Classical Heisenberg spins on the kagome bilayer, with J₁, J₁′ and J₂

The infinite kagome bilayer consists of the integer points (x, y, z) with z = 0 or 1, and x and y not both even, with metric R² = x² + xy + y² + z². Each site has a classical unit vector S in three dimensions, and H = Σ J Sᵢ·Sⱼ, counting each pair once, with couplings labelled by symmetry class.

class | R² | example | pairs per site
1 | 1 | (1,0,0) to (0,1,0), Δz = 0 | 2
1′ | 1 | (1,0,0) to (1,0,1), Δz = ±1 | 1/2
2 | 2 | (0,1,0) to (1,0,1) | 2

Bound the ground-state energy per site, E₀, for (J₁, J₁′, J₂) = (2, −2, −1), (4, −3, −3), (−5, 2, −5) and (12, −6, 7).

The Luttinger–Tisza method relaxes |S| = 1 on every site to ⟨|S|²⟩ = 1 on average. The energy is then a quadratic form in Fourier modes, so E₀ ≥ min λ(k), where λ is the lowest eigenvalue of Λ = ½ Σ J e^(ik·r), summed over the separations r from one sublattice to another. Here k·r = ux + vy, and the sublattices are those of (0,1,0), (1,0,0), (0,1,1), (1,0,1), (1,1,0) and (1,1,1). The nonzero upper entries are
Λ₁₂ = Λ₃₄ = J₁ cos(u−v)
Λ₁₃ = Λ₂₄ = Λ₅₆ = (1/2)J₁′
Λ₁₄ = Λ₂₃ = J₂ cos(u−v)
Λ₁₅ = Λ₃₆ = J₁ cos u
Λ₁₆ = Λ₃₅ = J₂ cos u
Λ₂₅ = Λ₄₆ = J₁ cos v
Λ₂₆ = Λ₄₅ = J₂ cos v

Symmetric points of the zone, with some exact eigenvalues, are:
k₁ = (0°, 0°): (J₁′ − 2J₁ − 2J₂)/2 (×2), (4J₁ − J₁′ − 4J₂)/2, (2J₂ − 2J₁ − J₁′)/2 (×2), (4J₁ + J₁′ + 4J₂)/2
k₂ = (90°, 0°): (J₁′ − 2J₁ − 2J₂)/2, (2J₁ − J₁′ − 2J₂)/2, −J₁′/2, (2J₂ − 2J₁ − J₁′)/2, J₁′/2, (2J₁ + J₁′ + 2J₂)/2
k₃ = (−60°, 60°): (J₁′ − 2J₁ − 2J₂)/2, (J₁ − J₁′ − J₂)/2 (×2), (2J₂ − 2J₁ − J₁′)/2, (J₁ + J₁′ + J₂)/2 (×2)

For (2, −2, −1), in terms of each class's mean C = ⟨Sᵢ·Sⱼ⟩, the energy per site is E = 4C₁ − C₁′ − 2C₂ ≥ −7. A squared sum of the spins a, b, c, … of a cluster is never negative, and averaging it over the cluster's symmetry images constrains these means. Brackets give the classes of its pairs.
On the equilateral triangle a (1,0,0), b (0,1,0), c (1,1,0) [all pairs in class 1], ⟨|a + b + c|²⟩ = 3 + 6C₁, so L₁ = 1 + 2C₁ ≥ 0.
On the 6-site cluster a (1,0,0), b (0,1,0), c (1,1,0), d (1,0,1), e (0,1,1), f (1,1,1) [ab, ac, bc, de, df, ef in class 1; ad, be, cf in 1′; ae, af, bd, bf, cd, ce in 2], ⟨|a + b + c − d − e − f|²⟩ = 6 + 12C₁ − 6C₁′ − 12C₂, so L₂ = 1 + 2C₁ − C₁′ − 2C₂ ≥ 0. So E + 2 = L₁ + L₂ ≥ 0.
In floating point, λ = −2, −2, −2 at the symmetric points. The least found is −2, at every k sampled.
Coplanar spins at azimuth k·r + φ on the site at r (one φ for each sublattice), with k = (0°, 0°), φ = (0°, −120°, 180°, 60°, 120°, −60°), all at polar angle 90° (as whenever none is given), have C = (−1/2, −1, 1/2) and E = −2. So E₀ = −2. Relative to the size of the upper bound, the gaps were 250% (bonds) and 0 (squares). The lower bound used only ⟨|S|²⟩ = 1, so it holds for every mode. The uniform mode has eigenvalue 1, so at magnetization M, E ≥ −2 + 3M², and a field h ≥ 6, which adds −hM, saturates the spins.

For (4, −3, −3), E = 8C₁ − (3/2)C₁′ − 6C₂ ≥ −31/2. Better, E + 11/2 = L₁ + 3L₂ + (3/2)(1 + C₁′) ≥ 0.
Here λ = −11/2, −11/2, −11/2 at the symmetric points. The least found is −11/2, at every k sampled.
Coplanar spins with k = (60°, −60°), φ = (0°, 0°, 180°, 180°, 180°, 0°) have C = (−1/2, −1, 1/2) and E = −11/2. So E₀ = −11/2. The gaps were 182% (bonds) and 0 (squares).

For (−5, 2, −5), E = −10C₁ + C₁′ − 10C₂ ≥ −21.
On (1,0,0), (0,1,0), (1,0,1) [ab in 1; ac in 1′; bc in 2], ⟨|a − 2b + c|²⟩ = 6 − 4C₁ + 2C₁′ − 4C₂, so L₃ = 3 − 2C₁ + C₁′ − 2C₂ ≥ 0. So E + 19 = L₃ + 8(1 − C₁) + 8(1 − C₂) ≥ 0.
Here λ = −19, −9, −4 at the symmetric points. The least found is −19, at k₁.
Collinear spins with k = (0°, 0°), φ = (0°, 0°, 0°, 0°, 0°, 0°) have C = (1, 1, 1) and E = −19. So E₀ = −19. The gaps were 11% (bonds) and 0 (squares).

For (12, −6, 7), E = 24C₁ − 3C₁′ + 14C₂ ≥ −41.
On (1,0,0), (0,1,0), (1,1,1) [ab in 1; ac, bc in 2], L₄ = ⟨|a + b + c|²⟩ = 3 + 2C₁ + 4C₂ ≥ 0. So E + 22 = (17/2)L₁ + (7/2)L₄ + 3(1 − C₁′) ≥ 0.
Here λ = −22, −22, −22 at the symmetric points. The least found is −22, at every k sampled.
Coplanar spins with k = (60°, −60°), φ = (0°, 0°, 0°, 0°, 180°, 180°) have C = (−1/2, 1, −1/2) and E = −22. So E₀ = −22. The gaps were 86% (bonds) and 0 (squares).